Gap of a valence-bond solid of spins 3/2 and 2

An infinite chain repeats the sites A, B, C, D, E, of spins 3/2, 3/2, 2, 2, 2. H = Σhᵢ has 3P(3) on AB, P(5/2) + P(7/2) on BC, 4P(3) + 4P(4) on CD, 2P(3) + 2P(4) on DE and 2P(5/2) + 2P(7/2) on EA, where P(J) projects two neighbours on total spin J. Bound the bulk gap Δ.

All bounds are rounded outwards (lower ones down, upper ones up). The percentage width comes from the printed bounds, as does the percentage after “at least”, which is rounded down.

The ground state Ω has n = 1, 2, 2, 2, 2 spin-½ singlets on AB, BC, CD, DE, EA, which caps J at 2, 3/2, 2, 2, 3/2, and is unique by the AKLT argument. With x = Sᵢ·Sᵢ₊₁:
AB: J = 0, 1, 2, 3 has x = −15/4, −11/4, −3/4, 9/4, so h = (4x + 15)(4x + 11)(4x + 3)/1920
BC: J = 1/2, 3/2, 5/2, 7/2 has x = −9/2, −3, −1/2, 3, so h = −(2x + 9)(x + 3)(x − 4)/90
CD: J = 0, 1, 2, 3, 4 has x = −6, −5, −3, 0, 4, so h = −(x + 6)(x + 5)(x + 3)(3x − 14)/315
DE: J = 0, 1, 2, 3, 4 has x = −6, −5, −3, 0, 4, so h = −(x + 6)(x + 5)(x + 3)(3x − 14)/630
EA: J = 1/2, 3/2, 5/2, 7/2 has x = −9/2, −3, −1/2, 3, so h = −(2x + 9)(x + 3)(x − 4)/45

Upper bounds. The single mode ΣuᵢSᵢᶻΩ is orthogonal to Ω. Sᵢᶻ raises a bond's total spin J by at most 1, so the bond costs K|uᵢ − uᵢ₊₁|², with K the product of the top J's probability, the mean squared matrix element and the first penalty. Correlations are ⟨SᵢᶻSⱼᶻ⟩ = (Sᵢ+1)(Sⱼ+1)/3 times −n/(n+2) for each bond between.
bond | J: probability | squared element | K | −n/(n+2)
AB | 0: 1/6, 1: 5/12, 2: 5/12 | 2 → 3: 7/20 | 7/16 | −1/3
BC | 1/2: 1/2, 3/2: 1/2 | 3/2 → 5/2: 7/10 | 7/20 | −1/2
CD | 0: 1/5, 1: 9/20, 2: 7/20 | 2 → 3: 4/5 | 28/25 | −1/2
DE | 0: 1/5, 1: 9/20, 2: 7/20 | 2 → 3: 4/5 | 14/25 | −1/2
EA | 1/2: 1/2, 3/2: 1/2 | 3/2 → 5/2: 7/10 | 7/10 | −1/2
For uᵢ = (−1)ⁱ a cell has energy 1267/100 and squared norm 1473/47, so Δ ≤ 0.405. Multiplying uᵢ by 2, −5, −3, 1, −5 on A, B, C, D, E changes these to 18431/400 and 77579/564, so Δ ≤ 0.335. Optimizing a plane wave that alters Ω's matrix-product tensors on 1, 2, 3 sites (25, 107, 425 parameters, 1 s) gives Δ ≤ 0.335, 0.284, 0.279 at a phase per cell of π. On 2 sites, waves with Sᶻ = 0, 1, 2 give 0.284, 0.284, 0.755.

On three sites the penalized spins of the two bonds overlap by 6j symbols. The lowest sectors of h₁ + h₂ with several states in which both bonds can be penalized:
sites | total spin | bond spins | overlaps | least nonzero level
ABC | 1 | 3 × 5/2 | [[√2/10]] | 50E² − 200E + 147 = 0, E = (20 − √106)/10
ABC | 2 | 3 × 5/2,7/2 | [[3√21/35,√7/35]] | (E − 1)(25E² − 100E + 63) = 0, E = (10 − √37)/5
ABC | 3 | 3 × 5/2,7/2 | [[9√7/35,√70/35]] | 2/5
BCD | 3/2 | 5/2,7/2 × 3 | [[3√21/35], [√7/35]] | 4/5
BCD | 5/2 | 5/2,7/2 × 3,4 | [[13√14/70,3√30/70], [3√42/70,√10/70]] | 875E⁴ − 8750E³ + 26715E² − 24200E + 5376 = 0, E = 0.3295
BCD | 7/2 | 5/2,7/2 × 3,4 | [[2√105/35,4/7], [√70/14,√6/14]] | (E − 5)(35E² − 175E + 132) = 0, E = 0.9257
CDE | 2 | 3,4 × 3,4 | [[1/2,3√7/70], [3√7/70,1/70]] | 1.209
CDE | 3 | 3,4 × 3,4 | [[7/10,√21/14], [√21/14,1/14]] | 1225E⁴ − 14700E³ + 56748E² − 75888E + 23040 = 0, E = 0.4236
CDE | 4 | 3,4 × 3,4 | [[1/2,√77/14], [√77/14,3/14]] | 12/7
DEA | 3/2 | 3 × 5/2,7/2 | [[3√21/35,√7/35]] | 6/5
DEA | 5/2 | 3,4 × 5/2,7/2 | [[13√14/70,3√42/70], [3√30/70,√10/70]] | 875E⁴ − 7000E³ + 18840E² − 19360E + 5376 = 0, E = 0.4312
DEA | 7/2 | 3,4 × 5/2,7/2 | [[2√105/35,√70/14], [4/7,√6/14]] | (E − 4)(35E² − 140E + 132) = 0, E = (70 − 2√70)/35
EAB | 1 | 5/2 × 3 | [[√2/10]] | 25E² − 125E + 147 = 0, E = (25 − √37)/10
EAB | 2 | 5/2,7/2 × 3 | [[3√21/35], [√7/35]] | 7/5
EAB | 3 | 5/2,7/2 × 3 | [[9√7/35], [√70/35]] | (E − 2)(25E² − 125E + 72) = 0, E = (25 − √337)/10
Over all sectors, listed or not, the nonzero levels are at least 2/5 on ABC; 0.3294 on BCD; 0.4235 on CDE; 0.4311 on DEA; 0.6642 on EAB. As H² ≥ Σ(hᵢ + hᵢ₊₁)² − Σhᵢ², and h² is at most its largest weight times h, H² ≥ γH holds with γ, set by CD, equal to 0.3294 + 0.4235 − 4, which is not positive.

Lower bounds. Let εₘ be the least nonzero level of m consecutive terms with open ends. Terms more than 1 apart commute, so their products are ≥ 0, and ‖h‖ ≤ 4. Squaring the block and adding its translates, as Knabe did, then gives Δ ≥ (mεₘ − 4)/(m − 1), which no length below makes positive. More flexibly, a semidefinite program makes Σᵢⱼhᵢhⱼ/(m − |i − j|) − γΣhᵢ/m + Y⊗1 − 1⊗Y ≥ 0 on the block, where Y acts on the excited states of m − 1 terms, within each total spin. Over all translates Y cancels and only distant products are missing, so H² ≥ γH and Δ ≥ γ.
m | largest matrix | εₘ ≥ | its total spin and sites | unknowns in Y | γ | seconds
2 | 5 | 0.3294 | 5/2, BCD | 9 | fails (≈ −1.1) | 0.08
3 | 15 | 0.3055 | 2, ABCD | 125 | 0.0714 | 0.4
4 | 52 | 0.3132 | 3, ABCDE | 1737 | 0.260 | 4
5 | 216 | 0.3062 | 5/2, ABCDEA | – | not run | 0.7

What mattered at m = 4. Each version of that inequality is limited by a worst block state (uncertified), whose products at distance 0, 1, … add up to about the best γ, in units of its energy. With Y = 0 it has 16, 54, 23, 7% of its energy on successive terms, whereas Y forces equal shares, on average over where the block starts.
version | % of its energy in the leading parts of h | products by distance | γ
Y = 0 | DE(3): 50, EA(5/2): 22, CD(3): 15, AB(3): 6, the rest: 7 | 2.395, −2.874, 0.321, 0.004 | none
no products beyond distance 1 | DE(3): 29, BC(5/2): 23, CD(3): 16, EA(5/2): 15, the rest: 17 | 2.190, −2.443 | none
full | BC(5/2): 40, DE(3): 23, EA(5/2): 13, CD(3): 12, the rest: 12 | 1.927, −1.917, 0.242, 0.009 | 0.260

So 0.260 ≤ Δ ≤ 0.279, a width of 6.8% of the upper bound. The bound from the best explicit u above is too high by at least 20%.